Valence bonds for a Heisenberg magnet on a graph of six sites and nine bonds

Site i has spin sᵢ and spin vector Sᵢ (ħ = 1). Enclose the lowest level E₀ of total spin 0, for
  (a) H = S₁·S₂ + S₁·S₃ + 2S₁·S₄ + S₂·S₃ + 2S₂·S₄ + 2S₃·S₄ + 2S₄·S₅ + 2S₄·S₆ + 2S₅·S₆, with all spins 1/2
  (b) H = 4S₁·S₂ + 4S₁·S₃ + 4S₁·S₄ + 4S₂·S₃ + S₂·S₄ + S₃·S₄ + S₄·S₅ + S₄·S₆ + S₅·S₆, with all spins 1/2
  (c) H = S₁·S₂ + 2S₁·S₃ + 2S₁·S₄ + S₂·S₃ + 2S₂·S₄ + 2S₃·S₄ + S₄·S₅ + S₄·S₆ + 2S₅·S₆, with all spins 1/2
  (d) H = S₁·S₂ + S₁·S₃ + 2S₁·S₄ + S₂·S₃ + S₂·S₄ + 3S₃·S₄ + 3S₄·S₅ + 3S₄·S₆ + 3S₅·S₆, with all spins 1/2

(a) Let (i j) be the singlet ↑ᵢ↓ⱼ − ↓ᵢ↑ⱼ. A basis is a = (1 2)(3 4)(5 6), b = (1 6)(2 3)(4 5), c = (1 2)(3 6)(4 5), d = (1 4)(2 3)(5 6), e = (1 6)(2 5)(3 4). The operator Tᵢⱼ = ½ − 2Sᵢ·Sⱼ is 1 minus the swap, and crossed bonds reduce by (1 3)(2 4) = (1 2)(3 4) + (1 4)(2 3). It turns a, b, c, d, e into
  T₁₂: 2a, −c, 2c, −a, −a
  T₁₃: a + d, b + c, b + c, a + d, −a − b − c − d
  T₁₄: −d, −d, a + b + c + d + e, 2d, a + b + c + d + e
  T₂₃: −d, 2b, −b, 2d, −b
  T₂₄: a + d, b + e, −a − b − d − e, a + d, b + e
  T₃₄: 2a, −e, −a, −a, 2e
  T₄₅: −c, 2b, 2c, −b, −b
  T₄₆: a + c, b + d, a + c, b + d, −a − b − c − d
  T₅₆: 2a, −d, −a, 2d, −a
Here H = 15/4 + K/2 with K = −T₁₂ − T₁₃ − 2T₁₄ − T₂₃ − 2T₂₄ − 2T₃₄ − 2T₄₅ − 2T₄₆ − 2T₅₆, and
  Ka = −15a
  Kb = −11b + 2d
  Kc = 2a − 11c
  Kd = −15d
  Ke = 4a + 2b + c + d − 8e

The characteristic polynomial is x⁵ + 60x⁴ + 1422x³ + 16628x² + 95865x + 217800 = (x + 8)(x + 11)²(x + 15)². The lowest root is −15. Hence E₀ = −15/4 = −3.75. The best single pairing, (1 2)(3 4)(5 6), has −15/4, and is exact.

(b) Here H = 21/4 + K/2 with K = −4T₁₂ − 4T₁₃ − 4T₁₄ − 4T₂₃ − T₂₄ − T₃₄ − T₄₅ − T₄₆ − T₅₆, and
  Ka = −18a + 3d
  Kb = −16b + 4d
  Kc = −2a − 3b − 19c − 3d − 3e
  Kd = −24d
  Ke = 6a + 5b + c + d − 7e

The characteristic polynomial is x⁵ + 84x⁴ + 2748x³ + 43504x² + 329856x + 940032 = (x + 16)(x + 18)(x + 24)(x² + 26x + 136). The factor x² + 26x + 136 first vanishes at −13 − √33 ≈ −18.74. The lowest root is −24. Hence E₀ = −27/4 = −6.75. The best single pairing, (1 4)(2 3)(5 6), has −27/4, and is exact.

(c) Here H = 7/2 + K/2 with K = −T₁₂ − 2T₁₃ − 2T₁₄ − T₂₃ − 2T₂₄ − 2T₃₄ − T₄₅ − T₄₆ − 2T₅₆, and
  Ka = −15a − d
  Kb = −9b − c + 3d
  Kc = 3a − b − 9c
  Kd = −a − 15d
  Ke = 4a + b + c + d − 8e

The characteristic polynomial is x⁵ + 56x⁴ + 1228x³ + 13184x² + 69376x + 143360 = (x + 8)²(x + 10)(x + 14)(x + 16). The lowest root is −16. Hence E₀ = −9/2 = −4.5. The best single pairing, (1 3)(2 4)(5 6), has −9/2, and is exact.

(d) Here H = 9/2 + K/2 with K = −T₁₂ − T₁₃ − 2T₁₄ − T₂₃ − T₂₄ − 3T₃₄ − 3T₄₅ − 3T₄₆ − 3T₅₆, and
  Ka = −19a + d
  Kb = −13b + 2d + 2e
  Kc = 2a − b − 14c − d − e
  Kd = 2a − 17d
  Ke = 6a + 5b + 2c + 2d − 9e

The characteristic polynomial is x⁵ + 72x⁴ + 2034x³ + 28096x² + 188865x + 490488 = (x² + 36x + 321)(x³ + 36x² + 417x + 1528). At x = −15 − u, x³ + 36x² + 417x + 1528 is −(u³ + 9u² + 12u + 2), which has no zero for u ≥ 0. The lowest root is −18 − √3 ≈ −19.7321. Hence E₀ = −9/2 − √3/2 ≈ −5.3660. The best single pairing, (1 2)(3 4)(5 6), has −21/4, so resonance supplies about 2.2% of E₀.